The order of the levels of a Woods–Saxon model of the neutrons in ⁹⁰Zr

In the continuum in three dimensions, H = −21∇² + V(r), in MeV and fm, with V(r) = −47/(1 + e^(1.5(r − 5.7))). The spin–orbit term −0.7(ℓ·s)V′/r is added. The parameters are round model values. A level's label starts with its number of radial nodes plus one. In what order do the bound levels come, as 50 spin-½ particles fill them, and how short a proof does each step have?

Bounds are rounded outwards (lower ones down, upper ones up), and each staircase's heights away from the curve that it bounds, sometimes with an extra margin. Gaps between levels come from the printed numbers.

At a fixed energy ε, the reduced radial function obeys w″ = Qw, with Q = ℓ(ℓ + 1)/r² + (U − ε)/21 and U the whole potential. By Sturm's theorem its zeros count the sector's levels below ε, and raising Q can only remove zeros. So a staircase above Q can prove that one level is below ε, and a staircase below Q that the next is above. The table lists consecutive levels from a validated integration, leaving out the deepest, with the running number of states. It then gives the gap to the next level, between the middles of their intervals and relative to the lower one's binding energy, a separating ε, and the fewest steps found for the two staircases, with at most 60 each and round radii.

level | E between | states | gap | ε | steps
1d3/2 | −24.055 and −24.054 | 18 | 3.1% | – | none found
2s1/2 | −23.300 and −23.299 | 20 | 20% | −21 | 7 + 9
1f7/2 | −18.74 and −18.73 | 28 | 22% | −17 | 18 + 18
2p3/2 | −14.6506 and −14.6505 | 32 | 0.53% | – | none found
1f5/2 | −14.5727 and −14.5726 | 38 | 10% | – | none found
2p1/2 | −13.09 and −13.08 | 40 | 19% | −11.3 | 28 + 35
1g9/2 | −10.57 and −10.56 | 50 | 41% | −9 | 19 + 16
2d5/2 | −6.280 and −6.279 | 56 | 26% | – | none found
3s1/2 | −4.653 and −4.652 | 58 | 6.0% | – | none found
1g7/2 | −4.375 and −4.374 | 66 | – | – | –
In this model the 50 particles close the 1g9/2 shell, at least 4.28 below 2d5/2.

Two of these pairs of staircases are written out below. On a step of height ±k², let a be k times its length. Then y = w′/w becomes k(y + k tanh a)/(k + y tanh a) for +k², and k(y − k tan a)/(k + y tan a) for −k². w starts at zero, and the last step adds a zero if it's entered with y < −k. A wall is an infinitely high step, which starts w at zero or ends the count. Each row gives the radius where a step ends, its height (proved in interval arithmetic), a, the new y and the zeros so far. The proof itself uses unrounded a and y.

For 2s1/2 < −21, ℓ = 0 and ℓ·s = 0, and a staircase above Q must give at least two zeros:
r | height | a | y | zeros
2.45 | −1.22 | 2.706 | −2.374 | 0
4.2 | −1.02 | 1.767 | 0.2106 | 1
4.7 | −0.82 | 0.4528 | −0.2065 | 1
5.1 | −0.59 | 0.3072 | −0.4922 | 1
5.6 | −0.2 | 0.2236 | −0.7922 | 1
6.3 | 0.36 | 0.4200 | −1.164 | 1
∞ | 1.01 | – | k ≈ 1.005 | 2

For 1f7/2 > −21, ℓ = 3 and ℓ·s = 3/2, and a staircase below Q must give no zeros:
r | height | a | y | zeros
2.15 | 1.36 | 2.507 | 1.182 | 0
2.75 | 0.36 | 0.3600 | 0.8268 | 0
3.2 | −0.04 | 0.09000 | 0.5890 | 0
3.6 | −0.259 | 0.2036 | 0.3906 | 0
5.1 | −0.427 | 0.9802 | −0.3088 | 0
5.5 | −0.272 | 0.2086 | −0.4792 | 0
6 | −0.046 | 0.1072 | −0.6614 | 0
6.6 | 0.322 | 0.3405 | −0.7694 | 0
∞ | 0.727 | – | k ≈ 0.8526 | 0

For 1g9/2 < −9, ℓ = 4 and ℓ·s = 2, and a staircase above Q must give at least one zero:
r | height | a | y | zeros
1.7 | wall | – | ∞ | 0
2.3 | 5.11 | 1.356 | 2.582 | 0
2.7 | 1.973 | 0.5619 | 1.703 | 0
3 | 0.94 | 0.2909 | 1.321 | 0
3.3 | 0.425 | 0.1956 | 1.040 | 0
3.5 | 0.05 | 0.04472 | 0.8692 | 0
3.7 | −0.143 | 0.07563 | 0.7159 | 0
3.9 | −0.299 | 0.1094 | 0.5734 | 0
4.1 | −0.424 | 0.1302 | 0.4376 | 0
4.4 | −0.521 | 0.2165 | 0.2460 | 0
5 | −0.609 | 0.4682 | −0.1282 | 0
5.2 | −0.548 | 0.1481 | −0.2449 | 0
5.4 | −0.459 | 0.1355 | −0.3548 | 0
5.6 | −0.345 | 0.1175 | −0.4566 | 0
5.8 | −0.213 | 0.09230 | −0.5497 | 0
6.1 | −0.003 | 0.01643 | −0.6594 | 0
6.4 | 0.196 | 0.1328 | −0.7480 | 0
6.8 | 0.408 | 0.2555 | −0.8319 | 0
∞ | 0.665 | – | k ≈ 0.8155 | 1

For 2d5/2 > −9, ℓ = 2 and ℓ·s = 1, and a staircase below Q must give at most one zero:
r | height | a | y | zeros
1.1 | 3.14 | 1.949 | 1.845 | 0
1.5 | 0.85 | 0.3688 | 1.272 | 0
1.8 | 0.04 | 0.06000 | 0.9297 | 0
2.1 | −0.45 | 0.2012 | 0.6181 | 0
2.4 | −0.76 | 0.2615 | 0.3234 | 0
2.75 | −1 | 0.3500 | −0.03725 | 0
3.2 | −1.19 | 0.4909 | −0.6319 | 0
4.9 | −1.32 | 1.953 | 0.9398 | 1
5.2 | −1.13 | 0.3189 | 0.4558 | 1
5.5 | −0.97 | 0.2955 | 0.1367 | 1
5.7 | −0.77 | 0.1755 | −0.01836 | 1
6 | −0.61 | 0.2343 | −0.2059 | 1
6.3 | −0.37 | 0.1825 | −0.3394 | 1
6.7 | −0.15 | 0.1549 | −0.4633 | 1
7.3 | 0.1 | 0.1897 | −0.5570 | 1
∞ | 0.33 | – | k ≈ 0.5745 | 1